Is Seidl's plan optimal for five particles with a Lorentzian repulsion?

On a continuous line, the unit cells from x = 0 to 10 have constant densities ρ = A 0.2, B 0.35, C 0.55, D 0.65, E 0.75, F 0.75, G 0.65, H 0.55, J 0.35, K 0.2. Pairs at distance d repel with w = 6.25/(d² + 6.25). V is the least mean repulsion of any plan, a joint distribution of the 5 positions with density ρ.

Bounds on V are rounded outwards (lower ones down, upper ones up), and percentages come from the printed numbers. Numbers after “at least” are rounded down, and those after “within” up.

With ∫xρ = 25 and ∫x²ρ ≈ 152.267, the mean d² of a pair is at most (1/2)(152.267 − 625/5) ≈ 13.63, which would need a fixed centre of mass. As w is falling and convex in d², V ≥ 3.143.

The running totals of ρ are 0.2, 0.55, 1.1, 1.75, 2.5, 3.25, 3.9, 4.45, 4.8, 5. Seidl's plan puts particles where they reach t, t + 1, t + 2, t + 3 and t + 4, for t uniform in (0, 1), moving linearly through
t | positions | repulsion, at the unrounded positions
0 | 0, 2.82, 4.33, 5.67, 7.18 | 4.320
0.1 | 0.5, 3, 4.47, 5.8, 7.36 | 4.442
0.2 | 1, 3.15, 4.6, 5.93, 7.55 | 4.576
0.25 | 1.14, 3.23, 4.67, 6, 7.64 | 4.600
0.45 | 1.71, 3.54, 4.93, 6.31, 8 | 4.697
0.5 | 1.86, 3.62, 5, 6.38, 8.14 | 4.697
0.55 | 2, 3.69, 5.07, 6.46, 8.29 | 4.697
0.75 | 2.36, 4, 5.33, 6.77, 8.86 | 4.600
0.8 | 2.45, 4.07, 5.4, 6.85, 9 | 4.576
0.9 | 2.64, 4.2, 5.53, 7, 9.5 | 4.442
1 | 2.82, 4.33, 5.67, 7.18, 10 | 4.320
Integrating over t gives V ≤ 4.5650. The plan would be optimal if w were convex in d, but w is concave below d ≈ 1.44. The tangent at d = 2.5 stays under w down to 0, and using it on that stretch makes w convex and gives V ≥ 4.4460. The two differ because neighbours come within 1.34.

A plan on cell centres becomes a continuous one, with the same distances, when all particles slide together across their cells. This one gives V ≤ 4.640:
probability | cells | d | repulsion, rounded
0.1 | ACEFH | 2, 4, 5, 7, 2, 3, 5, 1, 3, 2 | 4.3050
0.1 | ADEGH | 3, 4, 6, 7, 1, 3, 4, 2, 3, 1 | 4.3863
0.15 | BDEGH | 2, 3, 5, 6, 1, 3, 4, 2, 3, 1 | 4.8020
0.1 | BDFFH | 2, 4, 4, 6, 2, 2, 4, 0, 2, 2 | 5.0394
0.05 | BDFFJ | 2, 4, 4, 7, 2, 2, 5, 0, 3, 3 | 4.5239
0.05 | BEEGJ | 3, 3, 5, 7, 0, 2, 4, 2, 4, 2 | 4.5239
0.15 | CDFGJ | 1, 3, 4, 6, 2, 3, 5, 1, 3, 2 | 4.8020
0.1 | CDFGK | 1, 3, 4, 7, 2, 3, 6, 1, 4, 3 | 4.3863
0.1 | CEEGJ | 2, 2, 4, 6, 0, 2, 4, 2, 4, 2 | 5.0394
0.1 | CEFHK | 2, 3, 5, 7, 1, 3, 5, 2, 4, 2 | 4.3050

For a lower bound, take any plan and round each coordinate up or down at random, independently and without bias, to a mesh of spacing h. That adds a variance of h²/6 on average, so if w″ ≤ κ the repulsion rises by at most κh²/6 for each pair, or 5κh²/3 in all. Here w″ peaks at d² = 6.25, and κ = 0.08 suffices. Whatever the plan, each cell's weight goes equally to its ends, giving node occupations m. So for any potential u on the nodes, the rounded plan costs at least the mesh bound, Σmu + min(repulsion − Σu), minimized over all their configurations. For h = 1, with an optimal u rounded:
x = 0, 1, 2, 3, 4, 5, 6, 7, 8, 9, 10: m = 0.1, 0.275, 0.45, 0.6, 0.7, 0.75, 0.7, 0.6, 0.45, 0.275, 0.1; u = 0, 0.369, 0.866, 1.384, 1.665, 1.734, 1.665, 1.384, 0.866, 0.369, 0
Rounded down, Σmu is 6.2746 and the minimum is −1.7132, with particles at 2, 4, 5, 6 and 8.

Finer meshes, with upper bounds from sliding plans across cells of side h (the best of which stands for V in gap/V), give
h | nodes | mesh bound | 5κh²/3, rounded up | V ≥ | V ≤ | gap/V | time
1 | 11 | 4.561 | 0.134 | 4.427 | 4.640 | 4.7% | 0.02 s
1/2 | 21 | 4.561 | 0.034 | 4.527 | 4.587 | 1.3% | 0.1 s
1/4 | 41 | 4.5648 | 0.0084 | 4.5564 | 4.5694 | 0.28% | 2 s

The best of these bounds are 4.5564 ≤ V ≤ 4.5650, so Seidl's plan is within 0.19%, but not proved optimal. Changing the range in w = s/(d² + s), and taking the better of the mesh h = 1/4 and the bounds from Seidl's plan:
s | V ≥ | V ≤ | Seidl's plan | which is
1 | 1.5376 | 1.5377 | 1.5377 | optimal, as the tangent at d = 1 leaves w unchanged at all its distances
2.25 | 2.6778 | 2.6811 | 2.6811 | within 0.13%, but not proved optimal
16 | 6.3618 | 6.3696 | 6.4024 | too high by at least 0.51%
56.25 | 8.3205 | 8.3247 | 8.3694 | too high by at least 0.53%